The saturation field of a spin-½ Heisenberg strip with two sites, one triangle and two squares per cell

Each cell n ∈ ℤ has spins aₙ and bₙ of length ½ (ħ = 1), and

H = H₀ − h Sᶻ_total, with H₀ = Σₙ [1.5 (aₙ·aₙ₊₁ + aₙ·aₙ₊₂) + aₙ·bₙ₊₁ + bₙ·aₙ₊₂].

Bracket h_sat, the least h at which the polarized state is a ground state.

Upper bounds are rounded up.

The polarized state has ⟨H₀⟩ = 2 × 1.5 × 1/4 + 2 × 1/4 = 1.25 per cell. A magnon (one spin lowered by a step) of momentum k costs an eigenvalue of h + T, where the Hermitian matrix T has

T_aa = −4 + 1.5 cos k + 1.5 cos 2k, T_bb = −1, T_ab = 0.5 (e^(ik) + e^(−2ik)).

With u = cos k, det(h + T) = h² + 3u²h + 1.5uh − 6.5h − 2u³ − 3u² + 5. This is h(h − 2) at k = 0 and (h − 4)(h − 1) at k = π. Over all k, the largest root in h occurs at k ≈ 0.592π. Below it a magnon lowers the energy, so h_sat ≥ h₁ ≈ 5.864958.

For each spin let ν = ½ − Sᶻ and β = S⁺. Then, summing the quadratic form over sites, H = const + β†(h + T)β + V, with

V = Σₙ [1.5 [ν(aₙ)ν(aₙ₊₁) + ν(aₙ)ν(aₙ₊₂)] + ν(aₙ)ν(bₙ₊₁) + ν(bₙ)ν(aₙ₊₂)].

Every part is nonnegative at h₁, so h_sat = h₁ exactly.

For comparison, H is the sum of the translates of

K = (3/4) (a₁·a₂ + a₂·a₃) + a₁·b₂ + b₁·a₃ + (3/2) a₁·a₃ − h[(1/3) (aᶻ₁ + aᶻ₂ + aᶻ₃) + (1/2) (bᶻ₁ + bᶻ₂)],

whose polarized state lies below all its states with 1, 2, 3 and 4 magnons beyond h ≈ 7.361, 3.972, 2.631 and 1.510 respectively (no larger number needs more than the highest of these), so h_sat ≤ 7.361. Adding to K the best terms that cancel between translates gives 5.86496.

With coupling g on aₙ·aₙ₊₁ + aₙ·aₙ₊₂, the cluster a₁…a₄ confirms each h₁ as h_sat to 0.00001:

g | h₁ | reached at
−1.5 | 2 | k = 0
0.375 | 2.7208 | k ≈ 0.638π
0.75 | 3.6793 | k ≈ 0.613π
2.25 | 8.1506 | k ≈ 0.586π
3 | 10.4647 | k ≈ 0.584π
4.5 | 15.1224 | k ≈ 0.582π